Proving the ground-state spin of a seven-site cluster with seven bonds as the repulsion varies

The seven sites have one orbital each, and the seven bonds are 1–2–3–4, 2–5, 3–5, 3–6 and 3–7. The Hamiltonian is H = −t Σ hᵢⱼ + U Σ nᵢ↑nᵢ↓ + V Σ (nᵢ − 1)(nⱼ − 1), where hᵢⱼ = Σσ (c†ᵢσ cⱼσ + h.c.) hops along a bond. Here t = −1 and V = 1.5 on the bonds, so energies are in units of |t|.

E(S) is the finite model's lowest energy with eight electrons and total spin S. Which spin is lowest at each point of 0.5 ≤ U ≤ 6?

Lower bounds are rounded down, intervals where the spin is proved are rounded inwards, and those that contain a crossing outwards. Percentages come from the printed intervals.

The one-electron levels are −2.122, −1.388, 0 (three times), 0.916 and 2.594, so eight free electrons leave an open shell, with four in the three orbitals at 0. Values on a grid prove nothing in between, but each E is a minimum of functions linear in U, and so is concave. It therefore lies above the chord through any two lower bounds, between their points, and below the straight line ⟨H(U)⟩ of any one trial state, whose slope is that state's number of doubly occupied sites. The lower bounds below come from verified Cholesky factorizations (the numbers of multiplets are 490 for S = 0 and 588 for S = 1; 2.1 s in all), and the lines from the lowest state at each point, rounded upwards.

U | E(0) ≥ | line above E(0) | E(1) ≥ | line above E(1) | other spins ≥
0.5 | −8.4237 | −10.0485 + 3.25U | −7.9281 | −9.1337 + 2.4114U | −6.3400
1.2 | −6.3253 | −8.9111 + 2.155U | −6.3535 | −8.9055 + 2.1268U | −5.1862
1.5 | −5.6931 | −8.784 + 2.0607U | −5.7259 | −8.8104 + 2.0564U | −4.7039
2 | −4.6993 | −8.5336 + 1.9172U | −4.7277 | −8.6007 + 1.9366U | −3.9173
2.5 | −3.7730 | −8.2507 + 1.7912U | −3.7891 | −8.3351 + 1.8185U | −3.1527
3 | −2.9055 | −7.9503 + 1.6817U | −2.9080 | −8.0303 + 1.7075U | −2.4104
3.5 | −2.0888 | −7.6447 + 1.5875U | −2.0797 | −7.7074 + 1.608U | −1.6900
4 | −1.3158 | −7.3434 + 1.507U | −1.2978 | −7.3851 + 1.5219U | −0.9906
5 | 0.1245 | −6.7788 + 1.3807U | 0.1532 | −6.7873 + 1.3882U | 0.3501
6 | 1.4576 | −6.2855 + 1.2906U | 1.4918 | −6.2756 + 1.2946U | 1.6241

The lines above E(0) from U = 5 and 6 meet at U ≈ 5.47503, at a height of 0.7806. The nearest rival chord, under E(1), is at 0.7891 there and clears both ends too, so S = 0 on that whole interval. Between U = 0.5 and 1.2, the chord under E(1) minus the line −10.0485 + 3.25U above E(0) goes from 0.4954 to −0.2050, which gives S = 0 from 0.5 up to 0.99. Between U = 2.5 and 3, the chord under E(0) minus the line −8.3351 + 1.8185U above E(1) goes from 0.01585 to −0.0259, which gives S = 1 from 2.5 up to 2.68. The points were chosen one at a time, each near the middle of a long stretch that was still open. Using every interval's chords and the lines from its two ends, they decide this much:

point added | proved | share of the range left open
0.5 and 6 | S = 0 on (0.5, 0.82) and (5.93, 6) | 93%
4 | S = 0 on (0.5, 0.86), (3.96, 4.15) and (5.68, 6) | 84%
2 | S = 0 on (0.5, 0.94), (3.92, 4.15) and (5.68, 6); S = 1 on (1.95, 2.11) | 79%
3 | S = 0 on (0.5, 0.94), (3.83, 4.15) and (5.68, 6); S = 1 on (1.95, 2.19) and (2.98, 3.01) | 75%
5 | S = 0 on (0.5, 0.94), (3.83, 4.31) and (4.6, 6); S = 1 on (1.95, 2.19) and (2.98, 3.01) | 53%
1.5 | S = 0 on (0.5, 0.97), (3.83, 4.31) and (4.6, 6); S = 1 on (1.46, 2.19) and (2.98, 3.01) | 43%
3.5 | S = 0 on (0.5, 0.97), (3.38, 4.31) and (4.6, 6); S = 1 on (1.46, 2.19) and (2.98, 3.03) | 35%
2.5 | S = 0 on (0.5, 0.97), (3.38, 4.31) and (4.6, 6); S = 1 on (1.46, 2.68) and (2.92, 3.03) | 25%
1.2 | S = 0 on (0.5, 0.99), (3.38, 4.31) and (4.6, 6); S = 1 on (1.17, 2.68) and (2.92, 3.03) | 19%

The singlet and the triplet cross somewhere in 0.99 ≤ U ≤ 1.17. At U = 1.2 their lines' slopes are 2.155 and 2.1268, so raising U favours the triplet. The triplet and the singlet cross somewhere in 3.03 ≤ U ≤ 3.38. At U = 3 their lines' slopes are 1.7075 and 1.6817, so raising U favours the singlet.